Consistent marginals for a spin-½ chain with YY, X and Z terms

Each site n ∈ ℤ has a spin ½, with Pauli matrices Xₙ, Yₙ, Zₙ, and

H = Σₙ [−YₙYₙ₊₁ + Xₙ − 0.5 Zₙ].

Bound the ground-state energy per site, e, by requiring a cluster's density matrix to look translation invariant.

Gaps and percentages come from the printed, rounded numbers, unless stated otherwise.

On sites 1, 2, 3, sharing each term equally among its copies gives

K = −(1/2) (Y₁Y₂ + Y₂Y₃) + (1/3) (X₁ + X₂ + X₃) − (1/6) (Z₁ + Z₂ + Z₃),

whose translates add up to H. The lowest of the 8 levels of K is −1.44272. So e ≥ −1.4428 (bounds are verified and rounded outwards). Averaged over translations, the true state has the same reduced density matrix (marginal) on sites 1, 2 and on 2, 3, and minimizing ⟨K⟩ under that condition raises the bound to −1.4154. To see what matters, each row below requires one more operator to have the same mean on all its copies in the cluster. Each was picked for its gain and simplicity, from up to 13 tried at that step.

operator | copies' means in the previous optimal density matrix | e ≥ | part of the full gain so far
Xₙ | −0.70, −0.59, −0.70 | −1.4347 | 30%
Zₙ | 0.42, 0.22, 0.42 | −1.4154 | 100%

The multipliers of these conditions add terms that cancel between translates. Rounded, they give the certificate

K′ = −0.5 Y₁Y₂ − 0.5 Y₂Y₃ + 0.16 X₁ + 0.68 X₂ + 0.16 X₃ − 0.08 Z₁ − 0.34 Z₂ − 0.08 Z₃.

The lowest of the 8 levels of K′ is −1.41532. So e ≥ −1.4154.

On sites 1…4, equal shares give −1.4192, and equal marginals on 1, 2, 3 and on 2, 3, 4 give −1.3876.

operator | copies' means in the previous optimal density matrix | e ≥ | part of the full gain so far | lost if only this row is dropped (from unrounded values)
Xₙ | −0.72, −0.60, −0.60, −0.72 | −1.4113 | 25% | 95%
ZₙXₙ₊₁ | −0.53, −0.32, −0.45 | −1.3950 | 77% | 22%
XₙZₙ₊₁ | −0.37, −0.37, −0.48 | −1.38791 | 99% | 22%

Rounded, the multipliers of these conditions give

K″ = −0.34 Y₁Y₂ − 0.32 Y₂Y₃ − 0.34 Y₃Y₄ + 0.08 X₁ + 0.42 X₂ + 0.42 X₃ + 0.08 X₄ − 0.12 Z₁ − 0.13 Z₂ − 0.13 Z₃ − 0.12 Z₄ − 0.14 Z₁X₂ + 0.06 Z₂X₃ + 0.08 Z₃X₄ + 0.08 X₁Z₂ + 0.06 X₂Z₃ − 0.14 X₃Z₄.

The lowest of the 16 levels of K″ is −1.38962. So e ≥ −1.3897. The last row's −1.38791 uses the multipliers before rounding, and the full −1.3876 uses all the conditions, in separate certificates.

Matrix-product states of bond dimension χ give e ≤ −1.3549 (χ = 2) and −1.3562 (χ = 4 to 32). The best product state found has −1.3125, so the correlation energy is about 0.0437. The table's three lower bounds impose no condition, equal means for the terms of H, and equal marginals. The gap from the third to −1.3562 is given relative to the correlation energy.

cluster | states | no condition | terms of H | marginals | gap | time
1, 2 | 4 | −1.5 | −1.5 | −1.5 | 329% | 0.3 s
1, 2, 3 | 8 | −1.4428 | −1.4154 | −1.4154 | 135% | 0.01 s
1…4 | 16 | −1.4192 | −1.3876 | −1.3876 | 72% | 0.01 s
1…5 | 32 | −1.406 | −1.376 | −1.376 | 45% | 0.02 s
1…6 | 64 | −1.398 | −1.369 | −1.369 | 29% | 0.1 s
1…7 | 128 | −1.392 | −1.3649 | −1.3649 | 20% | 3 s

Hence −1.3649 ≤ e ≤ −1.3562. The lower bound comes from the marginals on sites 1…7, by a separate certificate that is not printed. On sites 1…7, operators outside H add nothing to the digits of −1.3649.

uncertified mean | optimum on 3 spins | on 7 | trial state
YₙYₙ₊₁ | 0.610 | 0.555 | 0.517
Xₙ | −0.645 | −0.648 | −0.671
Zₙ | 0.322 | 0.324 | 0.336

The optimum has entropy under 0.01 bits on sites 1, 2, 3 but 0.58 on 1, 2, a drop that no translation-invariant state can have. On 1…7 the drop is 0.58 bits.

With coefficient g on O = Zₙ, equal marginals within sites 1…6 and freshly optimized trial states with χ ≤ 16 give:

g | e ≥ | e ≤ | product state | gap | ⟨O⟩ at the optimum | in the trial state
−0.25 | −1.309 | −1.293 | −1.266 | 59% | 0.162 | 0.165
−0.5 | −1.369 | −1.3562 | −1.3125 | 29% | 0.323 | 0.336
−0.75 | −1.4686 | −1.4597 | −1.3906 | 13% | 0.473 | 0.488
−1 | −1.6029 | −1.5973 | −1.5000 | 5.8% | 0.597 | 0.608
−1.5 | −1.9463 | −1.9443 | −1.8125 | 1.5% | 0.760 | 0.764